Exactly solvable pieces for the spin-5/2 Heisenberg model on a bond-depleted square lattice, J = (1, 1, 1, 1)

Spins 5/2 sit on an infinite square lattice with 1/8 of its bonds removed. Its 2D cell has eight sites (A1 to A4, B1 to B4), and A2(−1,0) is A2 shifted by (−1,0) cells. Each cell's 14 bonds form four symmetry classes:
class 1, J₁ = 1: A1–B1, A2–B3, A3–B2, A4–B4 (making dimers)
class 2, J₂ = 1: A1–A2, A1–A2(−1,0), A3–A4, A3–A4(−1,0) (making chains)
class 3, J₃ = 1: A1–B1(−1,0), A2–B3(−1,0), A3–B2(1,0), A4–B4(1,0) (making dimers)
class 4, J₄ = 1: B1–B2, B3–B4(0,1) (making dimers)
H = Σ J Sᵢ·Sⱼ counts each bond once, with ħ = 1. Bound the ground-state energy per site, e.

Decimal bounds are rounded outwards (lower ones down, upper ones up). Gaps and percentages come from the printed numbers.

Let cₖ be the mean of ⟨S·S⟩ over class k. The classes have 1/2, 1/2, 1/2 and 1/4 bonds per site, so e = (1/2)c₁ + (1/2)c₂ + (1/2)c₃ + (1/4)c₄. An operator inequality on a small piece, averaged over its symmetry copies, constrains c₁, c₂, c₃ and c₄ in any state. Minimizing e under such constraints gives a lower bound. A piece's sites are numbered as listed, and a sum of spins shares its letter with its quantum number.

Single bonds allow −35/4 ≤ c₁, c₂, c₃, c₄ ≤ 25/4, so e ≥ −245/16, with the optimum c = (−35/4, −35/4, −35/4, −35/4).

Stars.
(a) On the three-arm star {B1, A1, B2, A1(1,0)}, K = S₂+S₃+S₄ and T = S₁+K give S₁·K = (1/2)T(T+1) − (1/2)K(K+1) − 35/8, with minimum −85/4 at (K, T) = (15/2, 5) (next −75/4 at (13/2, 4), then −65/4 at (11/2, 3)). Its bonds 1–2 (class 1), 1–4 (class 3) and 1–3 (class 4) give c₁ + c₃ + c₄ ≥ −85/4, which the last optimum's −105/4 violates.
(b) On the four-arm star {A1, A2, B1, A2(−1,0), B1(−1,0)}, K = S₂+S₃+S₄+S₅ and T = S₁+K give S₁·K = (1/2)T(T+1) − (1/2)K(K+1) − 35/8, with minimum −55/2 at (K, T) = (10, 15/2) (next −25 at (9, 13/2), then −45/2 at (8, 11/2)). Its bonds 1–3 (class 1), 1–2, 1–4 (class 2) and 1–5 (class 3) give c₁ + 2c₂ + c₃ ≥ −55/2, which the last optimum's −35 violates.
By (a) and (b), e = (1/4)(c₁ + c₃ + c₄) + (1/4)(c₁ + 2c₂ + c₃) ≥ −85/16 − 55/8 = −195/16, now at c = (−25/4, −25/4, −35/4, −25/4).

Complete multipartite pieces.
(c) On the square {A1, A1(1,0), A2, B1} (opposite corners first), K = S₁+S₂, L = S₃+S₄ and T = K+L give K·L = (1/2)T(T+1) − (1/2)L(L+1) − (1/2)K(K+1), with minimum −30 at (K, L, T) = (5, 5, 0) (next −29 at (5, 5, 1)). Its bonds 1–4 (class 1), 1–3, 2–3 (class 2) and 2–4 (class 3) give c₁ + 2c₂ + c₃ ≥ −30, which the last optimum's −55/2 satisfies.
They gain nothing, as c = (−25/4, −25/4, −35/4, −25/4) still satisfies the one inequality kept for these pieces.

Trial states give upper bounds.
Put A2, A3, B1 and B4 down and A1, A4, B2 and B3 up in every cell. Then 4 of 4, 4 of 4, 4 of 4 and 2 of 2 bonds are antiparallel, so c = (−25/4, −25/4, −25/4, −25/4) and e ≤ −175/16 = −10.9375.
On each antiparallel bond, with i up and j down, now apply exp(−2iθ SˣᵢSʸⱼ), and write s = sin θ, u = cos θ. These gates commute, and a partner of spin S shortens a site's mean spin by u^(2S). Summing 2S over a site's partners gives m = 20 (A1, A2, A3, A4) and 15 (B1, B2, B3, B4). With g = uᵐ⁻¹, a gated bond's ⟨S·S⟩ is multiplied by gᵢgⱼ + s(gᵢ + gⱼ):
  c₁ = −(25/4)u³³ − (25/4)su¹⁴ − (25/4)su¹⁹
  c₂ = −(25/4)u³⁸ − (25/2)su¹⁹
  c₃ = −(25/4)u³³ − (25/4)su¹⁴ − (25/4)su¹⁹
  c₄ = −(25/4)u²⁸ − (25/2)su¹⁴
At s = 0.06, c ≈ (−6.61695, −6.56081, −6.61695, −6.67357) and e ≤ −11.5657.

Each row keeps the pieces above it, except in the last column. Gaps run from the exact fractions above to the −11.5657 of the gated state, relative to its magnitude.
pieces added | inequalities kept for these pieces (the strongest for each left side) | e ≥ | gap | e ≥ from these and single bonds
single bonds | 8 | −15.3125 | 32% | −15.3125
stars | 11 | −12.1875 | 5.4% | −12.1875
complete multipartite pieces | 1 | −12.1875 | 5.4% | −14.0625
The last column also rests on:
  for complete multipartite pieces, e = (1/4)c₁ + (1/4)c₃ + (1/4)c₄ + (1/4)(c₁ + 2c₂ + c₃) ≥ −35/16 − 35/16 − 35/16 − 15/2 = −225/16
Of the inequalities kept in all rows together, nine aren't printed above, as no bound in the table needs them.

So −12.1875 ≤ e ≤ −11.5657. The gated state leaves slack 1.3425 in (a) and 1.1445 in (b). Multiplied by 1/4 and 1/4, that is 54% and 46% of the gap of 0.6218. With e ≤ −11.5657, the inequalities above force c₁ ≤ −1.262; −8.744 ≤ c₂ ≤ −3.756; c₃ ≤ −1.262; c₄ ≤ −1.262.

Varying J₂ alone also uses:
  c₁ + c₃ ≥ −15, from equal weights on the two-arm star {A1, B1, B1(−1,0)}
The bound is then a broken line:
J₂ | optimal c | e ≥
0 to 1 | (−25/4, −25/4, −35/4, −25/4) | −145/16 − (25/8)J₂
1 to 2 | (−25/4, −15/2, −25/4, −35/4) | −135/16 − (15/4)J₂